A spin-1 Coulomb problem with Weyl spin–orbit coupling, in a Zeeman field

In effective atomic units, H = ½p² + 0.2S·p − S_z − 1/r, with spin-1 matrices S. Enclose E, the lowest level with J_z = L_z + S_z = −1, in the 3D continuum.

Bounds are rounded outwards (lower ones down, upper ones up). Gaps and percentages come from the printed numbers.

Without the attraction, H₀ has the lowest band ½p² − √((0.2p_x)² + (0.2p_y)² + (0.2p_z − 1)²). At its minimum the spin lies along the field, and the energy is E₀ = −0.2²/2 − 1 = −1.02.

Absorbing the coupling into a matrix gauge field costs at most (0.04 + 0.04)/2, so the diamagnetic inequality gives E ≥ −0.5 − 0.04 − 1 = −1.54. Giving 0.415p² to the attraction puts its lowest level in this sector, n = 1, at −0.5/0.83. Then the band of H₀ − 0.415p² starts at −0.2²/0.34 − 1 = −19/17. Together, E ≥ −1.72006. From above, the trial function e^(−λr) with nℓ, m, spin = 1s, 0, −1 has ⟨H⟩ = 0.5λ² − λ + 1, and λ = 1 gives E ≤ 0.5.

To prove E ≥ ε, show that H − ε has no negative eigenvalue. For a share t of the kinetic energy, write H − ε = [t(p² + λ²)/2 − 1/r] + W. The bracket is diagonal in the Sturmians, which are Coulomb functions with the common exponent λ and ⟨1/r⟩ = 1, here times i^ℓ. Its entries are tλn − 1, with n = radial nodes + ℓ + 1, so only the first few are negative. If W ≥ 0, then W ≥ WP(PWP)⁻¹PW for any projector P (Aronszajn), and with P on a few Sturmians that leaves a finite matrix. For one function φ, with w = ⟨s, Wφ⟩ on each Sturmian s, the determinant changes sign, so that one negative eigenvalue is lifted, if ⟨φ, Wφ⟩ + Σw²/(tλn − 1) < 0. Sturmians left out of a table have w = 0.

Take t = 0.76, λ = 0.8 and ε = −1.33. Then the band of H₀ − 0.38p² starts at −0.2²/0.48 − 1 = −13/12. That is at least ε + tλ²/2 = −1.0868, so W ≥ 0. For the single Sturmian φ with nℓ, m, spin = 1s, 0, −1,
  Wφ = [0.192/r + 1.01 + 0.2S·p − S_z]φ.
The table has each operator's element between s and φ at λ = 1. By scaling, w is their sum with the weights 1.01/0.8 = 1.2625, 0.2 and −1/0.8 = −1.25, plus 0.192 for s = φ.
s (nℓ, m, spin) | overlap | S·p | S_z | w | tλn − 1 | w²/(tλn − 1)
1s, 0, −1 | 1 | 0 | −1 | 2.705 | −0.392 | −18.67
2s, 0, −1 | −√2/2 | 0 | √2/2 | −1.777 | 0.216 | 14.62
2p, 0, −1 | 0 | −√2/2 | 0 | −0.1414 | 0.216 | 0.09256
2p, −1, 0 | 0 | √2/2 | 0 | 0.1414 | 0.216 | 0.09256
The last column and ⟨φ, Wφ⟩ = 2.705 add up to −1.2 < 0. That lifts the bracket's only negative entry, so E ≥ −1.33.

Now P takes all Sturmians with n ≤ N. The upper bound is Rayleigh–Ritz's in the same shells, with its own λ, and both are checked in interval arithmetic.
N | functions | λ | t | lower | upper | gap/binding | seconds, given λ
1 | 1 | 0.8 | 0.76 | −1.33 | 0.5 | 32 | 0.009
2 | 4 | 0.65 | 0.66 | −1.20 | −0.12 | 19 | 0.009
3 | 10 | 0.65 | 0.48 | −1.140 | −1.056 | 1.5 | 0.01
5 | 31 | 0.5 | 0.42 | −1.0870 | −1.0762 | 0.19 | 0.01
7 | 64 | 0.4 | 0.48 | −1.077672 | −1.077527 | 0.0025 | 0.01
10 | 136 | 0.4 | 0.48 | −1.07757718 | −1.07757683 | 6.1e-6 | 0.03
14 | 274 | 0.5 | 0.36 | −1.07757697840 | −1.07757697816 | 4.2e-9 | 0.09
The binding energy obeys 0.05757697816 ≤ E₀ − E ≤ 0.05757697840, and relative gaps use its lower end. The earlier lower bounds fall short of the best upper one by 803% (diamagnetic inequality), 1120% (shared kinetic energy) and 438% (one-function projection).

Perturbation theory from −1/2 adds 1 at first order, and −0.04 (ℓ = 1) at second order. Its total, 0.46, is above the best upper bound by 2670% of the binding energy.

Keeping only the lowest angular momenta, at N = 7 and the same λ, with t searched afresh:
max ℓ | its weight in ψ at N = 14 (uncertified) | lower | upper
0 | 2.1e-6 | none found | 0.5003
1 | 0.0016 | −1.20 | −0.13
2 | 0.5523 | −1.115 | −1.057
3 | 0.3224 | −1.092 | −1.0722
4 | 0.0981 | −1.0811 | −1.0763

The best Ritz function's moments (uncertified), with the first trial's in brackets, are ⟨1/r⟩ ≈ 0.115 (1.00), ⟨r⟩ ≈ 10.1 (1.50), ⟨S·p⟩ ≈ −0.220 (0) and ⟨S_z⟩ ≈ 0.998 (−1.00).

Other levels, bounded the same way:
sector | level | lower | upper | level − E ≥ | ≤
J_z = 1 | 1 | −1.527117 | −1.527116 | −0.449541 | −0.449539
J_z = 0 | 1 | −1.150751 | −1.150750 | −0.073175 | −0.073173
J_z = 2 | 1 | −1.148486 | −1.148475 | −0.070910 | −0.070898

Varying the Zeeman field:
Zeeman field | E₀ | binding at least | at most
0 | −0.02 | 0.519243 | 0.519244
0.5 | −0.52 | 0.059895 | 0.059897
1 | −1.02 | 0.057576 | 0.057577
2 | −2.02 | 0.056535 | 0.056536
4 | −4.02 | 0.056038 | 0.056039